Testing nine moments of four fermion modes

The c are fermion operators, and n = c†c. Does any state have these means?
  (a) ⟨n₁⟩ = 0.7, ⟨n₂⟩ = 0.3, ⟨n₁n₂⟩ = 0.2, ⟨n₁n₃⟩ = 0.45, ⟨n₂n₄⟩ = 0.05, ⟨c†₁c₂⟩ = −0.2, ⟨n₁c†₂c₄⟩ = −0.1, ⟨n₂c†₁c₄⟩ = −0.1, ⟨c†₁c†₄c₃c₂⟩ = −0.25
  (b) ⟨n₁⟩ = 0.34, ⟨n₂⟩ = 0.56, ⟨n₁n₂⟩ = 0.32, ⟨n₁n₃⟩ = 0, ⟨n₂n₄⟩ = 0.02, ⟨c†₁c₂⟩ = −0.02, ⟨n₁c†₂c₄⟩ = −0.42, ⟨n₂c†₁c₄⟩ = −0.32, ⟨c†₁c†₄c₃c₂⟩ = 0.02
  (c) ⟨n₁⟩ = 0.1, ⟨n₂⟩ = 0.8, ⟨n₁n₂⟩ = 0, ⟨n₁n₃⟩ = 0, ⟨n₂n₄⟩ = 0, ⟨c†₁c₂⟩ = −0.1, ⟨n₁c†₂c₄⟩ = 0.2, ⟨n₂c†₁c₄⟩ = −0.2, ⟨c†₁c†₄c₃c₂⟩ = 0.2
  (d) ⟨n₁⟩ = 0.64, ⟨n₂⟩ = 0.96, ⟨n₁n₂⟩ = 0.56, ⟨n₁n₃⟩ = 0.44, ⟨n₂n₄⟩ = 0.04, ⟨c†₁c₂⟩ = −0.44, ⟨n₁c†₂c₄⟩ = 0.02, ⟨n₂c†₁c₄⟩ = −0.22, ⟨c†₁c†₄c₃c₂⟩ = −0.38

(a) For A = x₁·n₁ + x₂·c†₁c₂ + x₃·c†₃c₁ + x₄·c†₄c₂ with real x, every state has ⟨A†A⟩ = xᵀMx ≥ 0 (the G condition). Here Mᵢⱼ is the real part of ⟨Oᵢ†Oⱼ⟩, for the operators O in A. The given means are real, so the adjoint of each operator has the same mean:
  M₁₁ = ⟨n₁⟩; M₁₂ = ⟨c†₁c₂⟩; M₁₃ = 0; M₁₄ = ⟨n₁c†₂c₄⟩
  M₂₂ = ⟨n₂⟩ − ⟨n₁n₂⟩; M₂₃ = 0; M₂₄ = −⟨n₂c†₁c₄⟩
  M₃₃ = ⟨n₁⟩ − ⟨n₁n₃⟩; M₃₄ = −⟨c†₁c†₄c₃c₂⟩
  M₄₄ = ⟨n₂⟩ − ⟨n₂n₄⟩
With the given numbers, M = [[0.7, −0.2, 0, −0.1], [−0.2, 0.1, 0, 0.1], [0, 0, 0.25, 0.25], [−0.1, 0.1, 0.25, 0.25]]. No principal 2 × 2 minor is negative. Completing squares,
  20xᵀMx = 5(x₃ + x₄)² + 2(−2x₁ + x₂ + x₄)² + (2/3)(3x₁ + x₄)² − (8/3)x₄².

The squared forms are independent, so a negative coefficient makes xᵀMx negative for some x, and no state has these means. For example, A = c†₁c₂ + c†₃c₁ − c†₄c₂ demands ⟨n₁⟩ + 2⟨n₂⟩ − ⟨n₁n₂⟩ − ⟨n₁n₃⟩ − ⟨n₂n₄⟩ + 2⟨n₂c†₁c₄⟩ + 2⟨c†₁c†₄c₃c₂⟩ ≥ 0, but 0.7 + 2·0.3 − 0.2 − 0.45 − 0.05 + 2·(−0.1) + 2·(−0.25) = −0.1.

(b) With the given numbers, M = [[0.34, −0.02, 0, −0.42], [−0.02, 0.24, 0, 0.32], [0, 0, 0.34, −0.02], [−0.42, 0.32, −0.02, 0.54]]. Completing squares,
  50xᵀMx = (1/17)(17x₃ − x₄)² + (1/12)(−x₁ + 12x₂ + 16x₄)² + (1/2436)(203x₁ − 236x₄)² − (59550/3451)x₄².

No state has these means: A = n₁ − c†₁c₂ + c†₄c₂ demands ⟨n₁⟩ + 2⟨n₂⟩ − 2⟨c†₁c₂⟩ − ⟨n₁n₂⟩ − ⟨n₂n₄⟩ + 2⟨n₁c†₂c₄⟩ + 2⟨n₂c†₁c₄⟩ ≥ 0, but 0.34 + 2·0.56 − 2·(−0.02) − 0.32 − 0.02 + 2·(−0.42) + 2·(−0.32) = −0.32.

(c) With the given numbers, M = [[0.1, −0.1, 0, 0.2], [−0.1, 0.8, 0, 0.2], [0, 0, 0.1, −0.2], [0.2, 0.2, −0.2, 0.8]]. Completing squares,
  10xᵀMx = (x₃ − 2x₄)² + (x₁ − x₂ + 2x₄)² + (1/7)(7x₂ + 4x₄)² − (16/7)x₄².

No state has these means: A = 3n₁ + c†₁c₂ − 2c†₃c₁ − c†₄c₂ demands 13⟨n₁⟩ + 2⟨n₂⟩ + 6⟨c†₁c₂⟩ − ⟨n₁n₂⟩ − 4⟨n₁n₃⟩ − ⟨n₂n₄⟩ − 6⟨n₁c†₂c₄⟩ + 2⟨n₂c†₁c₄⟩ − 4⟨c†₁c†₄c₃c₂⟩ ≥ 0, but 13·0.1 + 2·0.8 + 6·(−0.1) − 6·0.2 + 2·(−0.2) − 4·0.2 = −0.1.

(d) With the given numbers, M = [[0.64, −0.44, 0, 0.02], [−0.44, 0.4, 0, 0.22], [0, 0, 0.2, 0.38], [0.02, 0.22, 0.38, 0.92]]. Completing squares,
  50xᵀMx = (1/10)(10x₃ + 19x₄)² + (1/20)(−22x₁ + 20x₂ + 11x₄)² + (1/1540)(262x₁ + 77x₄)² − (14158/385)x₁².

No state has these means: A = n₁ + c†₁c₂ + 2c†₃c₁ − c†₄c₂ demands 5⟨n₁⟩ + 2⟨n₂⟩ + 2⟨c†₁c₂⟩ − ⟨n₁n₂⟩ − 4⟨n₁n₃⟩ − ⟨n₂n₄⟩ − 2⟨n₁c†₂c₄⟩ + 2⟨n₂c†₁c₄⟩ + 4⟨c†₁c†₄c₃c₂⟩ ≥ 0, but 5·0.64 + 2·0.96 + 2·(−0.44) − 0.56 − 4·0.44 − 0.04 − 2·0.02 + 2·(−0.22) + 4·(−0.38) = −0.12.